Limits on short-range order in an alloy on the star lattice

The infinite star lattice has sites (0,−5), (−5,0), (5,0), (3,1), (1,3), (0,5), repeated with periods (4,4) and (−4,8), with metric R² = x² + xy + y². A fraction θ of the sites hold solute atoms (n = 1), and the rest host atoms (n = 0). Each symmetry class of pairs has a mean P = ⟨nᵢnⱼ⟩ and a Warren–Cowley parameter α = (P − θ²)/(θ − θ²).

class | R² | example | pairs per site
1 | 3 | (5,0) to (3,1) | 1
2 | 4 | (3,1) to (1,3) | 1/2
4 | 25 | (5,0) to (0,5) | 1

Bound α₄ from both sides, over all arrangements with (θ, α₁, α₂) = (1/4, 0.6, 0.35), (1/2, −0.25, −0.5), (2/5, 0.15, 0.8), (1/3, 0.7, −0.5) or (1/3, −0.25, −0.3).

An inequality that holds in every state of a small cluster can be averaged over all the cluster's symmetry images. That makes it a linear constraint on the moments (θ, P₁, P₂, P₄) in any configuration, periodic or not. Below, a, b, c, … are the values on a cluster's sites, in order, and brackets give the classes of their pairs. Coexisting domains of periodic structures attain any weighted mean of their moments.

For (1/4, 0.6, 0.35), P = (1 + 3α)/16.
Trivially P₁ ≥ 0, so α₁ ≥ −1/3. Let I be solute atoms only at (−1,−3), (4,−3), (7,0), (−4,3), (1,3), (1,8), with periods (8,8), (−8,16) (24-site cell), with moments (1/4, 0, 0, 1/4). Pure I attains it.
On the pair a (5,0), b (3,1) [in class 1], L₁ = ⟨a(1−b)⟩ = θ − P₁ ≥ 0.
P₁ = θ − L₁ ≤ 1/4, so α₁ ≤ 1. Let II be the pure host, with moments (0, 0, 0, 0). Let III be the pure solute, with moments (1, 1, 1, 1). The mixture (3/4) II + (1/4) III attains it.

Now fix α₁ = 0.6, so that P₁ = 7/40.
Trivially P₂ ≥ 0, so α₂ ≥ −1/3. Let IV be solute atoms only at (−1,−8), (0,−5), (5,−5), (−1,−3), (4,−3), (−8,−1), (9,−1), (−5,0), (5,0), (15,1), (−4,3), (1,3), (9,4), (−5,5), (0,5), (1,8), (4,9), (7,12), with periods (−8,16), (20,8) (48-site cell), with moments (3/8, 1/12, 0, 1/3). Let V be solute atoms only where x − y ≡ 1 mod 3 (6-site cell), with moments (1/2, 1/2, 0, 0). The mixture (61/140) II + (9/35) IV + (43/140) V attains it.
On (3,1), (1,3) [in class 2], L₂ = ⟨b(1−a)⟩ = θ − P₂ ≥ 0.
P₂ = θ − L₂ ≤ 1/4, so α₂ ≤ 1. Let VI be host atoms only where y ≡ 0 mod 2 (6-site cell), with moments (2/3, 1/3, 2/3, 1/3). The mixture (27/40) II + (9/40) VI + (1/10) III attains it.

Now fix α₂ = 0.35, so that P₁ = 7/40 and P₂ = 41/320.
Trivially P₄ ≥ 0, so α₄ ≥ −1/3. Let VII be solute atoms only where 3x + y ≡ 1, 7 mod 8 (12-site cell), with moments (1/3, 0, 0, 0). Let VIII be solute atoms only where x − y ≡ 1, 5, 7, 16, 20, 23, 29 mod 30 (30-site cell), with moments (2/5, 7/30, 1/3, 0). The mixture (1319/3200) II + (21/640) VII + (123/320) VIII + (273/1600) V attains it.
On (5,0), (0,5) [in class 4], L₃ = ⟨b(1−a)⟩ = θ − P₄ ≥ 0.
P₄ = θ − L₃ ≤ 1/4, so α₄ ≤ 1. Let IX be solute atoms only where x + y ≡ 0, 3, 5 mod 8 (12-site cell), with moments (1/2, 1/6, 1/6, 1/2). Let X be solute atoms only where x − y ≡ 2, 5, 7, 10, 17, 22, 38, 43 mod 48 (24-site cell), with moments (1/2, 1/3, 1/6, 1/2). The mixture (363/640) II + (27/320) IX + (9/32) X + (43/640) III attains it. These bounds on α₄ span 100% of a lone pair's range, −1/3 to 1.

For (1/2, −0.25, −0.5), P = (1 + α)/4, so P₁ = 3/16 and P₂ = 1/8.
Trivially P₄ ≥ 0, so α₄ ≥ −1. Let XI be solute atoms only at (3,−4), (−1,−3), (4,−1), (5,0), (−4,1), (1,3), (−3,4), (7,5), (0,7), with periods (12,0), (0,12) (18-site cell), with moments (1/2, 1/6, 0, 0). Let XII be solute atoms only where x − y ≡ 1, 2, 3 mod 8 (12-site cell), with moments (1/2, 1/6, 1/3, 0). The mixture (9/16) XI + (3/8) XII + (1/16) V attains it.
On the 6-site cluster a (3,1), b (3,−4), c (1,−4), d (−4,1), e (−4,3), f (1,3) [bc, de, fa in class 2; ab, cd, ef in 4], one of a = b, b ≠ c, c = d, d ≠ e, e = f, f ≠ a must fail. Their failure rates obey 3(2θ − 2P₄) + 3(1 − 2θ + 2P₂) ≥ 1, or L₄ = 1 + 3P₂ − 3P₄ ≥ 0.
P₄ = (1 + 3P₂ − L₄)/3 ≤ 11/24, so α₄ ≤ 5/6. Let XIII be solute atoms only where x − y ≡ 1, 2 mod 6 (6-site cell), with moments (1/2, 1/6, 0, 1/3). Let XIV be solute atoms only where x − y ≡ 1, 6, 7 mod 8 (12-site cell), with moments (1/2, 1/3, 0, 1/3). The mixture (1/8) XIII + (3/4) IX + (1/8) XIV attains it. These bounds on α₄ span 92% of a lone pair's range, −1 to 1.

For (2/5, 0.15, 0.8), P = (4 + 6α)/25, so P₁ = 49/250 and P₂ = 44/125.
On a (3,1), b (1,3), c (−4,3), d (−4,1), e (1,−4), f (3,−4) [ab, cd, ef in 2; bc, de, fa in 4], one of a = b, b ≠ c, c = d, d ≠ e, e = f, f ≠ a must fail. Their failure rates obey 3(2θ − 2P₂) + 3(1 − 2θ + 2P₄) ≥ 1, or L₅ = 1 − 3P₂ + 3P₄ ≥ 0.
P₄ = (3P₂ + L₅ − 1)/3 ≥ 7/375, so α₄ ≥ −53/90. Let XV be solute atoms only where x + y ≡ 0 mod 2 (6-site cell), with moments (1/3, 0, 1/3, 0). Let XVI be solute atoms only where 3x − y ≡ 0, 1, 3 mod 8 (12-site cell), with moments (1/2, 1/3, 1/2, 1/6). The mixture (126/625) XV + (83/125) VIII + (14/625) XII + (14/125) XVI attains it.
P₄ = θ − L₃ ≤ 2/5, so α₄ ≤ 1. Let XVII be solute atoms only where x ≡ 0, 5, 7 mod 12 (18-site cell), with moments (1/3, 0, 1/3, 1/3). The mixture (27/125) II + (117/250) XVII + (18/125) IX + (43/250) III attains it. These bounds on α₄ span 95% of a lone pair's range, −2/3 to 1.

For (1/3, 0.7, −0.5), P = (1 + 2α)/9, so P₁ = 4/15 and P₂ = 0.
Trivially P₄ ≥ 0, so α₄ ≥ −1/2. The mixture (1/3) II + (1/5) XI + (7/15) V attains it.
On a (1,3), b (0,5), c (5,0), d (3,1) [ab, cd in 1; da in 2; bc in 4], one of a = b, b = c, c = d, d ≠ a must fail. Their failure rates obey 2(2θ − 2P₁) + (2θ − 2P₄) + (1 − 2θ + 2P₂) ≥ 1, or L₆ = 2θ − 2P₁ + P₂ − P₄ ≥ 0.
P₄ = 2θ − 2P₁ + P₂ − L₆ ≤ 2/15, so α₄ ≤ 1/10. The mixture (1/3) II + (2/5) XIV + (4/15) V attains it. These bounds on α₄ span 40% of a lone pair's range, −1/2 to 1.

For (1/3, −0.25, −0.3), P = (1 + 2α)/9, so P₁ = 1/18 and P₂ = 2/45.
Trivially P₄ ≥ 0, so α₄ ≥ −1/2. The mixture (1/6) II + (11/30) VII + (2/15) XV + (1/3) XI attains it.
On a (4,−1), b (5,0), c (3,1), d (1,3), e (0,5), add these lines, whose means follow the arrows:
  e − (a + c + d) → −2θ
  2bc + ab + ac + de → 5P₁
  cd → P₂
  −2be → −2P₄
  ad − ce → 0, in a further class 3, with R² = 13
Over 2⁵ states the least sum is −1, so L₇ = 1 − 2θ + 5P₁ + P₂ − 2P₄ ≥ 0.
P₄ = (1 − 2θ + 5P₁ + P₂ − L₇)/2 ≤ 59/180, so α₄ ≤ 39/40. The mixture (3/5) I + (2/15) IV + (4/15) IX attains it. These bounds on α₄ span 98% of a lone pair's range, −1/2 to 1.

The searches whose results were kept took 0.06 s, with candidate clusters and inequalities already listed.